Bounds at every coupling for a quadratic-plus-sextic potential in three dimensions

A particle in three dimensions has H = −∇² + V with V = 4r² + gr⁶ (ħ²/2m = 1). E₀ is its lowest energy with angular momentum ℓ = 1. Enclose E₀ for every g > 0 between two values of a single function.

Bounds are rounded outwards (lower ones down, upper ones up). Percentage gaps come from the rounded numbers as printed.

Writing ψ = rYf(r), with Y a spherical harmonic, makes f a radial function in 5 dimensions, with ∇²f = f″ + 4f′/r and weight r⁴.

With s = √⟨r²⟩, the uncertainty principle puts the kinetic energy at or above 25/(4s²), and ⟨r⁶⟩ ≥ s⁶. So E₀ ≥ ε(g), the minimum of Φ(s) = gs⁶ + 4s² + 25/(4s²). Setting Φ′ = 0 gives
  g = 25/(12s⁸) − 4/(3s⁴) and ε = 8s²/3 + 25/(3s²)
which is the global minimum, as Φ(t) − ε = (t² − s²)²[25/(4s⁴) + g(t⁴ + 2s²t²)]/t².

The state f = e^(−ar²/2) with a = 5/(2s²) saturates the first inequality, but has ⟨r⁶⟩ = 315/(8a³) = 63s⁶/25. So ε(g) ≤ E₀ ≤ ε(63g/25), and as g → ∞ the ratio of the bounds tends to (63/25)^(1/4) ≈ 1.26. At g = 1/10, 1 and 10, Φ is least near s = 1.090, 0.9802 and 0.7926, and at 63/25 times those couplings near 1.060, 0.9089 and 0.7156.

At three couplings, the last bounds on E₀ and their gap as a share of the kinetic energy are
g | lower | upper | numerical (uncertified) | kinetic energy (uncertified) | gap
1/10 | 10.180 | 10.415 | 10.402 | 5.54 | 4.2%
1 | 11.23 | 12.30 | 12.18 | 7.43 | 14%
10 | 14.94 | 17.64 | 17.27 | 11.9 | 23%